XY network of six spins with a mode that stretches one bond and shortens another

With Pauli matrices X, Y, Z, and no cut-off on the quanta, whose energy is the unit,
H = h + a†a + gV(a + a†), g = 0.4,
h = Z₁ + Z₂ + Z₃ + Z₄ + Z₅ + Z₆ − 0.5(X₁X₂ + Y₁Y₂ + X₁X₆ + Y₁Y₆ + X₂X₃ + Y₂Y₃ + X₂X₄ + Y₂Y₄ + X₂X₅ + Y₂Y₅ + X₃X₄ + Y₃Y₄ + X₃X₅ + Y₃Y₅ + X₃X₆ + Y₃Y₆ + X₄X₅ + Y₄Y₅ + X₄X₆ + Y₄Y₆ + X₅X₆ + Y₅Y₆),
V = −X₁X₂ − Y₁Y₂ + X₂X₄ + Y₂Y₄.
Enclose the lowest energy E.

Bounds, which may include a small safety margin, are rounded outwards (lower ones down, upper ones up). Gaps come from the printed numbers.

h has the lowest level −8.000. With |A|² = A†A, dropping |a + gV|² leaves h − 0.16V² ≥ −8.488, where
V² = 4 − 2(Z₁Z₂ + X₁X₄ + Y₁Y₄ + Z₂Z₄).
The bound ignores the commutators
C = [h, V] = −i(X₁Z₂Y₃ − Y₁Z₂X₃ + X₁Z₂Y₅ − Y₁Z₂X₅ + Z₁X₂Y₆ − Z₁Y₂X₆ − X₂Y₃Z₄ + Y₂X₃Z₄ + Z₂X₃Y₄ − Z₂Y₃X₄ − X₂Z₄Y₅ + Y₂Z₄X₅ − Z₂X₄Y₅ + Z₂Y₄X₅ − X₂Z₄Y₆ + Y₂Z₄X₆) − 2i(X₁Z₂Y₄ − Y₁Z₂X₄),
D = [V, C] = 4(X₁X₂ + Y₁Y₂ + X₂X₃ + Y₂Y₃ + X₂X₄ + Y₂Y₄ + X₂X₅ + Y₂Y₅) + 2(X₁X₆ + Y₁Y₆ + X₃X₄ + Y₃Y₄ + X₄X₅ + Y₄Y₅ + X₄X₆ + Y₄Y₆) + 2(X₁X₂Y₃Y₄ + X₁Y₂X₃Y₄ − X₁Z₂X₃Z₄ + Y₁X₂Y₃X₄ + Y₁Y₂X₃X₄ − Y₁Z₂Y₃Z₄ + X₁X₂Y₄Y₅ + X₁Y₂Y₄X₅ − X₁Z₂Z₄X₅ + Y₁X₂X₄Y₅ + Y₁Y₂X₄X₅ − Y₁Z₂Z₄Y₅ − X₁Z₂Z₄X₆ − Y₁Z₂Z₄Y₆ − Z₁Z₂X₄X₆ − Z₁Z₂Y₄Y₆) − 4(X₁Y₂Y₃X₄ + Y₁X₂X₃Y₄ + X₁Y₂X₄Y₅ + Y₁X₂Y₄X₅),
C†C = 24 + 4(X₁X₃ + Y₁Y₃ − X₁X₄ − Y₁Y₄ + X₁X₅ + Y₁Y₅ + X₂X₄ + Y₂Y₄ − Z₂Z₆ + X₃X₄ + Y₃Y₄ + X₄X₅ + Y₄Y₅) − 2(Z₁Z₃ + Z₁Z₅ + Z₂Z₃ + Z₂Z₅ + Z₃Z₄ − X₃X₆ − Y₃Y₆ + Z₄Z₅ − X₅X₆ − Y₅Y₆) − 12Z₁Z₄ + 6(X₃X₅ + Y₃Y₅) + 4(X₁X₂X₃X₄ + X₁Y₂Y₃X₄ + Y₁X₂X₃Y₄ + Y₁Y₂Y₃Y₄ + X₁X₂X₄X₅ + X₁Y₂X₄Y₅ + Y₁X₂Y₄X₅ + Y₁Y₂Y₄Y₅ + Z₁Z₂Z₄Z₆ − X₁Y₃X₄Y₅ − Y₁X₃Y₄X₅ + X₂X₃X₄X₅ + Y₂Y₃Y₄Y₅) − 2(X₁X₂Z₃Z₄ + Y₁Y₂Z₃Z₄ − X₁X₂X₃X₆ − X₁Y₂X₃Y₆ − Y₁X₂Y₃X₆ − Y₁Y₂Y₃Y₆ + X₁X₂Z₄Z₅ + Y₁Y₂Z₄Z₅ − X₁X₂X₅X₆ − X₁Y₂X₅Y₆ − Y₁X₂Y₅X₆ − Y₁Y₂Y₅Y₆ − X₁X₃Y₄Y₅ − X₁Y₃Y₄X₅ − Y₁X₃X₄Y₅ − Y₁Y₃X₄X₅ + Z₁X₃Z₄X₆ + Z₁Y₃Z₄Y₆ + Z₁Z₄X₅X₆ + Z₁Z₄Y₅Y₆ − X₂X₃Y₄Y₅ − X₂Y₃Y₄X₅ − Y₂X₃X₄Y₅ − Y₂Y₃X₄X₅ − X₂X₃X₄X₆ − X₂Y₃Y₄X₆ − Y₂X₃X₄Y₆ − Y₂Y₃Y₄Y₆ − X₂X₄X₅X₆ − X₂Y₄Y₅X₆ − Y₂X₄X₅Y₆ − Y₂Y₄Y₅Y₆) + 8(X₁X₂X₄X₆ + X₁Y₂X₄Y₆ + Y₁X₂Y₄X₆ + Y₁Y₂Y₄Y₆).

Eigenstates have ⟨[H, Va]⟩ = ⟨(C − V)a − gV²⟩ = 0. Adding cg times this and its adjoint turns the square into |a + g(1 − c)V − gcC|², and leaves h − g²[(1 + c²)V² − c(1 − c)D + c²C†C]. Its lowest level, a lower bound on E for any c, is at least −8.305 at c = 0.05, −8.209 at 0.1, −8.201 at 0.15, −8.278 at 0.2 and −8.444 at 0.25 (near the best of eleven values tried, 20 ms in all). For c = 0.15 the operator is
h − 0.1636V² + 0.0204D − 0.0036C†C.

The adiabatic bound works with the coordinate q = (a + a†)/2 instead. The zero-point energy of an oscillator of frequency κ gives a†a ≥ (1 − κ²)q² − (1 − κ)/2, and what is left can be minimized at each q. The lowest level of h + 0.8qV is concave in q, so it lies above its chords, and its slope is at most 2.32 in size. At q = −1.4, −1.2, …, 1.4 it is at least −9.046, −8.782, −8.558, −8.373, −8.228, −8.119, −8.044, −8.001, −7.989, −8.01, −8.065, −8.157, −8.289, −8.463, −8.679. With κ = 0.6 the worst piece is −7.969 + 0.375q + 0.64q² − 0.2, at q ≈ −0.293, so E ≥ −8.224. A finer and wider grid gives −8.200 at κ = 0.7, and a coherent state at q = −0.1 gives E ≤ −8.007.

Ritz gives −8.083 with 1 quantum, −8.0967 with 2 and −8.099869 with 4. From below, E ≥ x if every 64×64 pivot Fₙ = h + n − x − (n + 1)g²VFₙ₊₁⁻¹V is positive, where a completed square shows Fₙ ≥ n/2 for large n. With that and Ritz at 18 quanta, E is in [−8.0999493, −8.0999492] (70 ms). Relative to the shift from h's level (≈ 0.0999) the gaps are 388% (square), 101% (commutator) and 100% (adiabatic).

uncertified means | h | V² | D | C†C
lowest level at c = 0 | −7.93 | 3.50 | 28.47 | 72.31
at c = 0.15 | −7.95 | 3.19 | 26.33 | 72.56
Ritz state, with ⟨a†a⟩ ≈ 0.051 | −7.90 | 2.98 | 25.80 | 74.45

As g varies, with the lower bounds on the left:
g | square | commutator (c) | adiabatic (κ) | E | coherent state
0.1 | −8.027 | −8.011 (0.15) | −8.024 (0.97) | [−8.006, −8.005] | −8.000
0.2 | −8.109 | −8.044 (0.15) | −8.062 (0.92) | [−8.022, −8.021] | −8.001
0.3 | −8.257 | −8.104 (0.15) | −8.116 (0.82) | [−8.051, −8.050] | −8.003
0.4 | −8.488 | −8.201 (0.15) | −8.200 (0.7) | [−8.100, −8.099] | −8.007
0.6 | −9.310 | −8.703 (0.1) | −8.724 (0.1) | [−8.423, −8.422] | −8.253
0.8 | −10.859 | −10.371 (0.05) | −10.673 (0.05) | [−10.206, −10.205] | −10.184